Bound states of a waveguide link with two leads

· · A · · · ·
↑ · B C · D →
E F G H I J ·
· · K · · · ·
L M N · · · ·

A to N are unit squares. Each arrow continues its row or column to infinity. With hard walls, bound the eigenvalues λₙ of −∇² below the continuum.

Bounds are rounded outwards (lower ones down, upper ones up). Gaps and binding energies come from the printed numbers.

The leads are 1 wide, so the continuum's edge is π² = 9.869604. Cutting off the leads and separating these pieces, with Neumann conditions on all sides that aren't entirely wall, can only lower any level that lies below the edge:

piece | size | hard on | levels/π²
A | 1×1 | left, right, top | too high: 1 + (1/2)² = 5/4
BG | 1×2 | no side | 0 + 0 = 0; 0 + (1/2)² = 1/4; too high: 0 + 1 = 1
CH, DJ | 1×2 | bottom, top | 0 + (1/2)² = 1/4; too high: 0 + 1 = 1
E | 1×1 | left, bottom | (1/2)² + (1/2)² = 1/2; too high: (1/2)² + (3/2)² = 5/2
F, I | 1×1 | bottom, top | too high: 0 + 1 = 1
K | 1×1 | left, right | too high: 1 + 0 = 1
LM | 2×1 | left, bottom, top | too high: (1/4)² + 1 = 17/16
N | 1×1 | right, bottom | (1/2)² + (1/2)² = 1/2; too high: (1/2)² + (3/2)² = 5/2

With six values below 1, at most six levels lie there. Hard walls around BCGH (2×2, with 1/2) prove at least one.

Cut each lead off. A hard wall at the cut raises the levels. A Robin wall with the coefficient κ = √(t − ε), where t is that lead's threshold, can only lower any level that lies below the energy ε. With ε at the edge, finite elements (Lehmann–Goerisch from below, Ritz from above) bracket the count:

lead kept, in widths | Robin levels ≥ | hard levels ≤ | count | time
0 | 4.022, 7.690, 7.970, 8.613, 9.323, 9.497, 11.55 | 4.024, 8.221, 9.070, 9.455, 9.847, 11.80 | 5 to 6 | 0.7 s
1/2 | 4.023, 8.133, 8.338, 9.041, 9.362, 9.509, 11.18 | 4.024, 8.186, 8.717, 9.375, 9.512, 10.17 | 5 to 6 | 0.6 s
3/2 | 4.023, 8.162, 8.489, 9.201, 9.404, 9.529, 10.54 | 4.024, 8.167, 8.528, 9.274, 9.454, 9.625, 11.40 | 6 | 0.6 s

Putting ε at each level gives the lower bounds below, and trial tails that decay at the rate κ give the upper ones. Binding is the edge minus the upper bound.

n | κ | lower | upper | binding/edge | gap/binding
1 | 2.417 | 4.02344 | 4.02348 | 59.2% | 0.00068%
2 | 1.305 | 8.16469 | 8.16501 | 17.3% | 0.019%
3 | 1.166 | 8.50803 | 8.50863 | 13.8% | 0.044%
4 | 0.7947 | 9.23761 | 9.23779 | 6.40% | 0.028%
5 | 0.6644 | 9.42779 | 9.42798 | 4.47% | 0.043%
6 | 0.56 | 9.55564 | 9.55587 | 3.18% | 0.073%

So exactly six levels lie below the edge. The maps give the trial probabilities in percent (uncertified), with the sign of ψ, or ± where both signs matter.

n = 1, with under 1% in the leads:
 ·  · <1  ·  ·  ·
 ·  · 23 18  · <1
<1  1 33 23  1 <1
 ·  ·  1  ·  ·  ·
<1 <1 <1  ·  ·  ·

n = 2, with 1% in the leads:
  ·   ·  −1   ·   ·   ·
  ·   ·  −5 −13   ·  −2
 +3 +12 +34  −8  −3  −2
  ·   · +12   ·   ·   ·
 <1  +1  +3   ·   ·   ·

n = 3, with 11% in the leads:
  ·   ·  −1   ·   ·   ·
  ·   ·  −4  −1   · +33
 <1  +1  +2  +1 +10 +34
  ·   ·  +1   ·   ·   ·
 <1  <1  +1   ·   ·   ·

n = 4, with 16% in the leads:
  ·   ·  +1   ·   ·   ·
  ·   ·  +6  ±1   ·  +1
+22  +9  ±2  −6  −1  <1
  ·   ·  −8   ·   ·   ·
 −1  −8 −18   ·   ·   ·

n = 5, with 10% in the leads:
  ·   ·  −6   ·   ·   ·
  ·   · −25  ±3   ·  −5
 +7  +2  ±2 +27  +7  −1
  ·   ·  −1   ·   ·   ·
 <1  −1  −3   ·   ·   ·

n = 6, with 16% in the leads:
  ·   ·  +1   ·   ·   ·
  ·   ·  +3  +3   ·  <1
+14  ±3  −8  ±1  <1  <1
  ·   ·  +5   ·   ·   ·
 +2 +16 +28   ·   ·   ·